Casimir bounds for a Heisenberg magnet on the infinite square lattice of coupled plaquettes

Site i has spin sᵢ and spin vector Sᵢ (ħ = 1), for which its name also stands. Letters name the sites of a cell, subscripts give the cell's coordinates, and H is the sum of h over all translations. Enclose the ground-state energy per cell, e₀, for
  (a) h = 3a₀₀·b₀₀ + 3c₀₀·d₀₀ + 3a₀₀·c₀₀ + 3b₀₀·d₀₀ + a₁₀·b₀₀ + c₁₀·d₀₀ + a₀₁·c₀₀ + b₀₁·d₀₀, with all spins 1
  (b) h = a₀₀·b₀₀ + c₀₀·d₀₀ + a₀₀·c₀₀ + b₀₀·d₀₀ + 4a₁₀·b₀₀ + 4c₁₀·d₀₀ + 4a₀₁·c₀₀ + 4b₀₁·d₀₀, with all spins 1/2
  (c) h = a₀₀·b₀₀ + c₀₀·d₀₀ + a₀₀·c₀₀ + b₀₀·d₀₀ + a₁₀·b₀₀ + c₁₀·d₀₀ + a₀₁·c₀₀ + b₀₁·d₀₀, with all spins 3/2

(a) Giving each term its own lowest eigenvalue, e₀ ≥ −32. Larger blocks can do better, and the addition of angular momenta solves some of them. Translates of a term count as the same term.

If the spins of two groups of sites add up to p ≥ q, the scalar product of their spin vectors is at least −q(p + 1). Allowing stars (a site with some of its neighbours), write h as the sum of the left sides in
  2a₀₀·(b₀₀ + c₀₀) ≥ −2·1·3 = −6
  b₀₁·(d₀₀ + a₀₁ + d₀₁ + a₁₁) ≥ −1·5 = −5
  c₁₀·(d₀₀ + a₁₀ + d₁₀ + a₁₁) ≥ −5
  2d₀₀·(b₀₀ + c₀₀) ≥ −6
The shared terms add up: 2 + 1 = 3 for a₀₀·b₀₀, a₀₀·c₀₀; 1 + 2 = 3 for b₀₀·d₀₀, c₀₀·d₀₀. So e₀ ≥ −22. Allowing bipartite blocks (two groups with every bond between them) gains nothing.

For an upper bound, take the state, repeated in every cell, with
  a₀₀ + d₀₀ (spin 2) and b₀₀ + c₀₀ (spin 2) coupled to spin 0, with scalar product −6
In a group of sites at its largest spin p, Sᵢ acts as sᵢ/p times the group's spin, and an inner bond gives sᵢsⱼ. A bond between separate factors of the state gives ⟨Sᵢᶻ⟩⟨Sⱼᶻ⟩. This gives ⟨h⟩ = 3·(−3/2) + 3·(−3/2) + 3·(−3/2) + 3·(−3/2) = −18.

Hence −22 ≤ e₀ ≤ −18, a gap of 22% of the trial energy's depth below the spectrum's mean (at 0).

(b) Term by term, e₀ ≥ −15.

Allowing stars, write h as the sum of the left sides in
  3a₁₁·(c₁₀ + b₀₁) ≥ −3·(1/2)·2 = −3
  b₀₁·(d₀₀ + a₀₁ + d₀₁ + a₁₁) ≥ −(1/2)·3 = −3/2
  c₁₀·(d₀₀ + a₁₀ + d₁₀ + a₁₁) ≥ −3/2
  3d₀₀·(c₁₀ + b₀₁) ≥ −3
Here 3 + 1 = 4 for a₀₁·c₀₀, a₁₀·b₀₀; 1 + 3 = 4 for b₀₁·d₀₀, c₁₀·d₀₀. So e₀ ≥ −9. Allowing bipartite blocks gains nothing.

For an upper bound, take the state, repeated in every cell, with
  d₀₀ + a₁₁ (spin 1) and c₁₀ + b₀₁ (spin 1) coupled to spin 0, with scalar product −2
This gives ⟨h⟩ = 4·(−1/2) + 4·(−1/2) + 4·(−1/2) + 4·(−1/2) = −8.

Hence −9 ≤ e₀ ≤ −8, a gap of 13% of the trial energy's depth below the spectrum's mean (at 0).

(c) Term by term, e₀ ≥ −30.

Allowing stars, write h as the sum of the left sides in
  b₀₁·(d₀₀ + a₀₁ + d₀₁ + a₁₁) ≥ −(3/2)·7 = −21/2
  c₁₀·(d₀₀ + a₁₀ + d₁₀ + a₁₁) ≥ −21/2
So e₀ ≥ −21. Allowing bipartite blocks gains nothing.

For an upper bound, take the state, repeated in every cell, with
  a₀₀ᶻ = d₀₀ᶻ = 3/2, b₀₀ᶻ = c₀₀ᶻ = −3/2
This gives ⟨h⟩ = (3/2)·(−3/2) + (−3/2)·(3/2) + (3/2)·(−3/2) + (−3/2)·(3/2) + (−3/2)·(3/2) + (3/2)·(−3/2) + (−3/2)·(3/2) + (3/2)·(−3/2) = −18.

Hence −21 ≤ e₀ ≤ −18, a gap of 17% of the trial energy's depth below the spectrum's mean (at 0).